The anatomy of a DQG certificate for cyanogen (NCCN), (10e, 10o)

The model geometry is linear, with these bond lengths in Å: C1–N1, C2–N2 1.15; C1–C2 1.38. H is the Coulomb Hamiltonian of 10 electrons in the 10 natural orbitals of a ¹Ag CASSCF/def2-SVP solution, with 8 inner orbitals (4 ag, 4 b₁u) kept full. This finite model is defined by its integrals in double precision, and its lower bounds say nothing about the continuum.

Orbitals (D2h labels; main atomic weights):
1 (ag): σ(C1–C2); C 2p 55%, C 2s 44%
2 (b₂u), 3 (b₃u): π(C–N, C–C); C 2p 62%, N 2p 38%
4 (b₂g), 5 (b₃g): π(C–N); N 2p 64%, C 2p 36%
6 (b₂u), 7 (b₃u): π*(C–N); N 2p 61%, C 2p 38%
8 (b₂g), 9 (b₃g): π*(C–N, C–C); C 2p 64%, N 2p 36%
10 (b₁u): σ*(C1–C2); C 2s 68%, C 2p 30%

The determinant Φ with occupations |2222200000⟩ lies at −184.4360 hartree. E is H's lowest singlet eigenvalue, in millihartree (mEh) from there, and −E will be called the correlation energy. Which spin and symmetry blocks of the D, Q and G conditions carry the lower bound, and which squares hold its slack?

Energy bounds are rounded outwards (lower ones down, upper ones up). The gaps and percentages that follow come from the printed numbers, except the channels' shares in Φ and Ψ, which are rounded to add up to 100%.

⟨H⟩ is linear in the one- and two-electron density matrices (the moments), so its minimum under conditions that every state obeys is a lower bound, here certified in interval arithmetic. The minimizing moments are called the optimum. With annihilators a, occupations n = a†a and their total N, ⟨B†B⟩ ≥ 0 for any linear combination B of monomials aa (D), a†a† (Q) or a†a (G). For aaa (T1) or a†aa (T2), the three-electron terms cancel in ⟨B†B + BB†⟩ ≥ 0. T2′ is ⟨B†B + CC†⟩ ≥ 0, where C is of type a†aa and B adds single annihilators to it. The moments are spin-invariant, and obey the sum rules ⟨X(N − 10)⟩ = ⟨XS_z⟩ = 0 for X = 1 or a†a. So the 10 electrons form 15 singlet and 30 triplet pairs, as do the 10 holes. The singlet operators are P(p,q) = (a_p↑a_q↓ + a_q↑a_p↓)/√2, P(p,p) = a_p↑a_p↓ and C(p,q) = (a†_p↑a_q↑ + a†_p↓a_q↓)/√2, and the triplets are represented by R(p,q) = a_p↑a_q↑ and M(p,q) = a†_p↑a_q↓. Each condition thus splits into a singlet and a triplet channel, which are matrices with a row for each operator.

Full CI (2,584 ¹Ag functions) gives a state Ψ with the leading weights |2222200000⟩ 0.860, |2221111000⟩ 0.016, |2211201100⟩ 0.015, |2122110010⟩ 0.015, |2222020000⟩ 0.012, |2220202000⟩ 0.012 and occupations 1.982, 1.943, 1.943, 1.916, 1.916, 0.093, 0.093, 0.048, 0.048, 0.017. Ψ proves E ≤ −196.09 and is numerically exact, so a lower bound's gap to that is its own slack. DQG gives E ≥ −226.3 in 0.4 s, a gap of 30.21 mEh, or 15% of the correlation energy.

The multipliers found write H − L = Σ w B†B, with L the bound and w ≥ 0 in mEh, up to the sum rules and the spin average. So in Φ the squares add up to −L = 226.3 mEh. These are the largest, with the leading terms of each normalized B (all such details are uncertified).
block | terms of B that annihilate Φ | its other terms | w | ⟨B†B⟩ in Φ | product
G singlet Ag | 0.40 C(2,6) + 0.40 C(3,7) − 0.39 C(4,8) + … | −0.35 C(1,1) + 0.15 C(4,4) + 0.15 C(5,5) + 0.13 C(6,2) + 0.13 C(7,3) + … | 1216 | 0.064 | 77.8
G singlet B₁u | 0.71 C(1,10) − 0.35 C(2,9) + 0.35 C(3,8) + … | 0.12 C(8,3) − 0.12 C(9,2) + 0.09 C(6,5) − 0.09 C(7,4) + 0.08 C(10,1) | 993 | 0.052 | 51.6
G singlet B₁u | 0.37 C(1,10) + 0.36 C(6,9) − 0.36 C(7,8) + … | −0.09 C(6,5) + 0.09 C(7,4) + 0.04 C(10,1) | 1700 | 0.016 | 27.2
G triplet B₁u | 0.60 M(1,10) − 0.32 M(2,9) + 0.32 M(3,8) + … | −0.09 M(6,5) + 0.09 M(7,4) − 0.09 M(10,1) − 0.07 M(8,3) + 0.07 M(9,2) | 549 | 0.034 | 18.7
That is 77% of the sum.

In Ψ they add up to the gap, and the bound would be exact if every B annihilated Ψ. These are the largest there.
block | terms of B that annihilate Φ | its other terms | w | ⟨B†B⟩ in Ψ | product
G singlet B₁u | 0.37 C(1,10) + 0.36 C(6,9) − 0.36 C(7,8) + … | −0.09 C(6,5) + 0.09 C(7,4) + 0.04 C(10,1) | 1700 | 0.0017 | 2.89
G singlet B₁u | 0.71 C(1,10) − 0.35 C(2,9) + 0.35 C(3,8) + … | 0.12 C(8,3) − 0.12 C(9,2) + 0.09 C(6,5) − 0.09 C(7,4) + 0.08 C(10,1) | 993 | 0.0023 | 2.28
G singlet Ag | 0.40 C(2,6) + 0.40 C(3,7) − 0.39 C(4,8) + … | −0.35 C(1,1) + 0.15 C(4,4) + 0.15 C(5,5) + 0.13 C(6,2) + 0.13 C(7,3) + … | 1216 | 0.0019 | 2.31
G singlet B₂u | 0.60 C(1,2) − 0.54 C(1,6) − 0.44 C(10,9) + … | −0.05 C(6,1) − 0.03 C(10,5) | 332 | 0.0043 | 1.43
That is 29% of the sum.

Each channel's share of those two sums, over all its squares before rounding, and the bound without it:
channel | rows | in Φ | in Ψ | E ≥ without it | factor on the gap
D singlet | 55 | 5% | 5% | −232.3 | ×1.20
D triplet | 45 | < 1% | 5% | −228.2 | ×1.06
Q singlet | 55 | 6% | 4% | −234.3 | ×1.26
Q triplet | 45 | < 1% | 3% | −226.9 | ×1.02
G singlet | 100 | 77% | 69% | −2659 | ×81.5
G triplet | 100 | 12% | 14% | −249.6 | ×1.77

Without the G singlet, the optimum violates G, for example on orbitals 2, 3 [π(C–N, C–C)], 4, 5 [π(C–N)], 7 [π*(C–N)] and 8 [π*(C–N, C–C)]. Take B₁ = a†₈↑a₇↑, B₂ = a†₂↑a₅↑ and B₃ = a†₃↓a₄↓.
rounded mean of | Ψ | optimum
B₁†B₁ = n₇↑(1−n₈↑) = n₇↑ − n₇↑n₈↑ | 0.045 | 0.310
B₂†B₂ = (1−n₂↑)n₅↑ = n₅↑ − n₂↑n₅↑ | 0.027 | 0.181
B₃†B₃ = (1−n₃↓)n₄↓ = n₄↓ − n₃↓n₄↓ | 0.027 | 0.181
B₁†B₂ = a†₇↑a₈↑a†₂↑a₅↑ = a†₂↑a†₇↑a₈↑a₅↑ | −0.003 | −0.295
B₁†B₃ = a†₇↑a₈↑a†₃↓a₄↓ = a†₃↓a†₇↑a₈↑a₄↓ | 0.013 | 0.301
B₂†B₃ = a†₅↑a₂↑a†₃↓a₄↓ = −a†₃↓a†₅↑a₄↓a₂↑ | −0.004 | 0.154
For B = B₁ + B₂ − B₃, the last column gives ⟨B†B⟩ = 0.310 + 0.181 + 0.181 − 2×0.295 − 2×0.301 − 2×0.154 = −0.828, against 0.075 in Ψ.

Without the G triplet, the optimum violates G, for example on orbitals 6, 7 [π*(C–N)] and 8, 9 [π*(C–N, C–C)]. Take B₁ = a†₈↑a₇↓, B₂ = a†₇↑a₈↓ and B₃ = a†₆↑a₉↓.
rounded mean of | Ψ | optimum
B₁†B₁ = n₇↓(1−n₈↑) = n₇↓ − n₇↓n₈↑ | 0.037 | 0.034
B₂†B₂ = (1−n₇↑)n₈↓ = n₈↓ − n₇↑n₈↓ | 0.015 | 0.009
B₃†B₃ = (1−n₆↑)n₉↓ = n₉↓ − n₆↑n₉↓ | 0.015 | 0.009
B₁†B₂ = a†₇↓a₈↑a†₇↑a₈↓ = −a†₇↑a†₇↓a₈↓a₈↑ | −0.010 | −0.015
B₁†B₃ = a†₇↓a₈↑a†₆↑a₉↓ = −a†₆↑a†₇↓a₉↓a₈↑ | 0.003 | 0.014
B₂†B₃ = a†₈↓a₇↑a†₆↑a₉↓ = −a†₆↑a†₈↓a₉↓a₇↑ | 0.002 | 0.008
For B = B₁ + B₂ − B₃, the last column gives ⟨B†B⟩ = 0.034 + 0.009 + 0.009 − 2×0.015 − 2×0.014 − 2×0.008 = −0.022, against 0.037 in Ψ.

Without the Q singlet, the optimum violates Q, for example on orbitals 1 [σ(C1–C2)], 4 [π(C–N)] and 7 [π*(C–N)]. Take B₁ = a†₇↑a†₇↓, B₂ = a†₄↑a†₄↓ and B₃ = a†₁↑a†₁↓.
rounded mean of | Ψ | optimum
B₁†B₁ = (1−n₇↑)(1−n₇↓) = 1 − n₇↑ − n₇↓ + n₇↑n₇↓ | 0.928 | 0.928
B₂†B₂ = (1−n₄↑)(1−n₄↓) = 1 − n₄↑ − n₄↓ + n₄↑n₄↓ | 0.018 | 0.020
B₃†B₃ = (1−n₁↑)(1−n₁↓) = 1 − n₁↑ − n₁↓ + n₁↑n₁↓ | 0.005 | 0.008
B₁†B₂ = a₇↓a₇↑a†₄↑a†₄↓ = a†₄↑a†₄↓a₇↓a₇↑ | −0.113 | −0.138
B₁†B₃ = a₇↓a₇↑a†₁↑a†₁↓ = a†₁↑a†₁↓a₇↓a₇↑ | −0.017 | −0.101
B₂†B₃ = a₄↓a₄↑a†₁↑a†₁↓ = a†₁↑a†₁↓a₄↓a₄↑ | 0.003 | −0.004
For B = B₁ + 3B₂ + 3B₃, the last column gives ⟨B†B⟩ = 0.928 + 9×0.020 + 9×0.008 − 6×0.138 − 6×0.101 − 18×0.004 = −0.326, against 0.409 in Ψ.

Without the D singlet, the optimum violates D, for example on orbitals 2 [π(C–N, C–C)], 9 [π*(C–N, C–C)] and 10 [σ*(C1–C2)]. Take B₁ = a₂↓a₂↑, B₂ = a₁₀↓a₁₀↑ and B₃ = a₉↓a₉↑.
rounded mean of | Ψ | optimum
B₁†B₁ = n₂↑n₂↓ | 0.952 | 0.950
B₂†B₂ = n₁₀↑n₁₀↓ | 0.005 | 0.010
B₃†B₃ = n₉↑n₉↓ | 0.006 | 0.004
B₁†B₂ = a†₂↑a†₂↓a₁₀↓a₁₀↑ | −0.010 | −0.047
B₁†B₃ = a†₂↑a†₂↓a₉↓a₉↑ | −0.050 | −0.077
B₂†B₃ = a†₁₀↑a†₁₀↓a₉↓a₉↑ | 0.001 | −0.008
For B = B₁ + 4B₂ + 6B₃, the last column gives ⟨B†B⟩ = 0.950 + 16×0.010 + 36×0.004 − 8×0.047 − 12×0.077 − 48×0.008 = −0.430, against 0.616 in Ψ.

Without the D triplet, the optimum violates D, for example on orbitals 1 [σ(C1–C2)] and 10 [σ*(C1–C2)]. For B = a₁₀↑a₁↑, B†B = n₁↑n₁₀↑ has the mean 0.0017 in Ψ, but −0.0010 in that optimum.

Dropping a single symmetry block of G gives these lower bounds, and factors on the gap.
symmetry | rows | singlet | triplet
Ag | 18 | −849 (×21.6) | −232.8 (×1.22)
B₁g | 16 | −235.4 (×1.30) | −226.5 (×1.01)
B₂g | 8 | −229.6 (×1.11) | −226.3 (×1.00)
B₃g | 8 | −229.6 (×1.11) | −226.3 (×1.00)
Au | 16 | −235.0 (×1.29) | −226.5 (×1.01)
B₁u | 18 | −2640 (×80.9) | −247.4 (×1.70)
B₂u | 8 | −232.1 (×1.19) | −226.3 (×1.00)
B₃u | 8 | −232.1 (×1.19) | −226.3 (×1.00)

Adding three-index channels to DQG, one at a time:
added | rows | E ≥ | gap closed | seconds
T1 doublet | 330 | −210.33 | 53% | 0.8
T1 quartet | 120 | −223.6 | 8.9% | 0.5
T2′ doublet | 1010 | −198.84 | 91% | 4.3
T2′ quartet | 450 | −212.43 | 46% | 0.9
all four | 1910 | −198.84 | 91% | 5.1